Lower bounds from smaller clusters, for charges (+3, −1, −1, −1, −1) of masses (1, 1, 1, 1, 1) in a plane

Five point charges move in a continuous plane, with H = Σ pᵢ²/2mᵢ + Σᵢ<ⱼ qᵢqⱼ/rᵢⱼ and ħ = 1. Particles 1 to 5 have charges +3, −1, −1, −1, −1 and masses 1, 1, 1, 1, 1. E is the bottom of the spectrum, at zero total momentum. No exclusion principle is imposed, as if identical particles were bosons or all had different internal states. Labels such as 12 name groups of particles. Bound E by splitting H.

Bounds are rounded outwards (lower ones down, upper ones up). Gaps, and percentages of them, come from the printed numbers.

If H is split into pieces, E is at least the sum of their ground energies. An attraction −g/r with kinetic energy νk²/2, where the momentum k is conjugate to the separation, has the ground energy −2g²/ν. An isolated pair has ν = 1/mᵢ + 1/mⱼ:
attracting pairs | g | ν | energy alone
12, 13, 14, 15 | 3 | 2 | −9

Drop the repulsions (23, 24, 25, 34, 35, 45) and divide each particle's kinetic energy equally among its attractions. Rounded down, the pairs get ν₁₂ = ν₁₃ = ν₁₄ = ν₁₅ = 1.25, so E ≥ −2[4 × 9/1.25] = −57.600. Tuning the shares was found to gain under 1%.

At zero total momentum p₁ can be eliminated, and any combination Σcₙpₙ with cⱼ − cᵢ = 1 (and c₁ = 0) is conjugate to the separation of i and j. A semidefinite program picks
k₁₂ = p₂ + 0.236p₃ + 0.236p₄ + 0.236p₅, ν₁₂ = 1.713
k₁₃ = 0.236p₂ + p₃ + 0.236p₄ + 0.236p₅, ν₁₃ = 1.713
k₁₄ = 0.236p₂ + 0.236p₃ + p₄ + 0.236p₅, ν₁₄ = 1.713
k₁₅ = 0.236p₂ + 0.236p₃ + 0.236p₄ + p₅, ν₁₅ = 1.713
To three decimals, Σνk² is 1.999p₂² + 1.999p₃² + 1.999p₄² + 1.999p₅² + 1.999p₂·p₃ + 1.999p₂·p₄ + 1.999p₂·p₅ + 1.999p₃·p₄ + 1.999p₃·p₅ + 1.999p₄·p₅, and twice the kinetic energy is 2p₂² + 2p₃² + 2p₄² + 2p₅² + 2p₂·p₃ + 2p₂·p₄ + 2p₂·p₅ + 2p₃·p₄ + 2p₃·p₅ + 2p₄·p₅. Unrounded, the latter minus the former is positive semidefinite. So E ≥ −2[4 × 9/1.713] ≥ −42.032.

A triple can also keep part of a repulsion. Each takes a positive part of the kinetic form, which fixes its three ν (rounded here, with their shares of the isolated values; the rest of each is spent in triples that lack that pair). Its energy is at least inf (hφ)/φ for its Hamiltonian h and any φ > 0 (Barta). Here log φ is a polynomial of 255 terms in compactified distances, and Bernstein expansions verify the infimum. With optimized shares:
123 (and likewise 124, 125, 134, 135, 145): potential −1/r₁₂ − 1/r₁₃ + 1/r₂₃, with ν₁₂ = 0.6350 (32%), ν₁₃ = 0.6350 (32%), ν₂₃ = 0.3796 (19%). Its pair 12 alone would have −3.150, and the triple is above −3.6289.
So E ≥ −6 × 3.6289 ≥ −21.774.

From above, 300 correlated Gaussians give E ≤ −19.713, in ball arithmetic. Relative to that energy:
pieces | E ≥ | gap | seconds
pairs, equal shares | −57.600 | 192% | –
pairs, mixed momenta | −42.032 | 113% | 0.02
triples | −21.774 | 10% | 37
Thus −21.774 ≤ E ≤ −19.713, from the row for triples. Triples close 91% of the gap that pairs leave.

The rest is uncertified. The triples' own trial energies add up to −21.566, so up to about 10% of their gap comes from bounding them, and the rest from the splitting. With the repulsions dropped, the best triples would give about −41.4. In the Gaussian state the repulsion is 14.3 (23, 24, 25, 34, 35, 45), or 64% of the pairs' gap of 22.319.

The relaxations' optimal ⟨1/r⟩, beside the Gaussian state's:
pairs | coupling | pairs' optimum | triples' optimum | Gaussians
12, 13, 14, 15 | −3 | 7.01 | 4.6 | 4.48
23, 24, 25, 34, 35, 45 | +1 | dropped | 2.0 | 2.39